First hole band in a continuum model of WSe₂/MoSe₂ at 3°

Take a moiré period of 6.3 nm and a mass of 0.43 mₑ, rounded so that a wave p = (h, j), in reciprocal vectors 60° apart, costs 118|p|² = 118(h² + hj + j²) meV. Summing over g = (1, 0), (−1, 1), (0, −1), and with illustrative couplings, one valley's holes see −22 Σ cos(g·r + 140°). K is (1/3, 1/3). With bands E₁(k) ≤ E₂(k) ≤ …, bound the first one's width W and the gap Δ = min E₂ − max E₁.

Bounds not marked as approximate are rounded outwards (lower ones down, upper ones up), scaled squared distances up and margins down. Percentages and bounds on W and Δ come from the printed numbers.

The potential is at least −62.1, so H ≥ 118|p|² − 62.1. Using that on the waves beyond a cutoff, in the Schur complement, gives a lower matrix to set against Ritz's. At Γ and ±K, combine each wave with its turns by 120°, which takes (1, 0) to (−1, 1), and by 240°, weighted by 1, ωᵐ and ω²ᵐ, with ω = exp(2πi/3). H conserves this rotation index m, and the waves with |p|² ≤ 1/3 give these small matrices:

k | m | diagonal entry | lowest level ≤ | with more waves
Γ | 0 | 0 | 0 | [−6.7, −6.6]
Γ | 1 | – | – | [105.3, 105.4]
Γ | 2 | – | – | [105.3, 105.4]
K | 0 | 118/3 − 22 cos 140° ≈ 56.19 | 56.2 | [52.3, 52.4]
K | 1 | 118/3 − 22 cos 260° ≈ 43.15 | 43.2 | [41.8, 41.9]
K | 2 | 118/3 − 22 cos 20° ≈ 18.66 | 18.7 | [14.4, 14.5]

Time reversal gives −K the levels of K, with m = 1 and 2 exchanged. In the whole zone |k| ≤ 1/√3, and one lower matrix serves for all levels below 101 if the omitted waves lie higher:

waves | omitted waves at least | upper − lower for E₁ and E₂ at the corners
13 | 118(√4 − 1/√3)² − 62.1 ≈ 177 | up to about 2.0
19 | 118(√7 − 1/√3)² − 62.1 ≈ 443 | up to about 0.012

The symmetry k → −k, the rotations and a mirror with complex conjugation leave 1/12 of the zone, a triangle with corners Γ = (0, 0), M = (1/2, 0) and K = (1/3, 1/3). Cut it into cells, and let μ ≤ E₁ be the lower matrix's least eigenvalue. For any point c, μ − 118|k − c|² is concave in k, so its least value at the corners bounds the whole cell. With rounded entries, four triangles give E₁ ≥ −6.8:

corners | μ there | c | 118 × squared distance to c | least difference
Γ, (1/4, 0), (1/12, 1/12) | −6.7, −0.4, −4.6 | (0.02, 0) | 0.1, 6.3, 2.0 | −6.8
(1/12, 1/12), (1/4, 0), (1/6, 1/6) | −4.6, −0.4, 1.6 | (1/12, 1/12) | 0, 2.5, 2.5 | −4.6
(1/6, 1/6), M, K | 1.6, 11.0, 14.4 | (0.17, 0.16) | 0.1, 9.7, 10.1 | 1.3
(1/4, 0), M, (1/6, 1/6) | −0.4, 11.0, 1.6 | (0.24, 0.02) | 0.1, 7.5, 2.0 | −0.5

From above, freeze each cell's lowest state at its centre. Its energy is convex in k, so the corners prove E₁ ≤ 19.1:

corners | frozen state's energy there
Γ, M, (1/6, 1/6) | −4.9, 19.1, 1.9
(1/6, 1/6), (1/3, 1/12), (1/4, 1/4) | 2.2, 7.3, 10.8
(1/4, 1/4), (1/3, 1/12), K | 10.5, 8.7, 19.0
(1/3, 1/12), M, K | 9.4, 12.6, 18.9

E₂ is bounded from below like E₁, after adding to the lower matrix a large multiple of the projector on the centre's lowest state, which has rank one. Conversely, E₁ ≤ −6.641 at Γ, E₁ ≥ 14.455 at K and E₂ ≤ 36.922 at M, so Δ ≤ 22.467 and W ≥ 21.096. The slack is the distance to that, as a share of it. Now bisect the worst cell repeatedly, each half keeping its parent's bound if that is better. Here the corner values and distances aren't rounded.

triangles, at most | min E₁ ≥ | max E₁ ≤ | min E₂ ≥ | W ≤ | slack | time
4 | −6.7 | 19.1 | 32.6 | 25.8 | 22% | 54 ms
16 | −6.69 | 14.79 | 36.85 | 21.48 | 1.8% | 0.2 s
64 | −6.683 | 14.464 | 36.915 | 21.147 | 0.24% | 0.6 s

So 21.096 ≤ W ≤ 21.147 and 22.451 ≤ Δ ≤ 22.467 meV. The band is isolated, with Δ/W ≥ 1.0, and has m = 0, 2 and 1 at Γ, K and −K.

As the amplitude varies from its 22 meV, these are the lowest state's m and the least margin by which it lies below the next:

amplitude | Γ | K | −K
2 | 0, by 116 | 2, by 2.2 | 1, by 2.2
6 | 0, by 112 | 2, by 6.9 | 1, by 6.9
20 | 0, by 106 | 2, by 24 | 1, by 24
60 | 0, by 124 | 2, by 81 | 1, by 81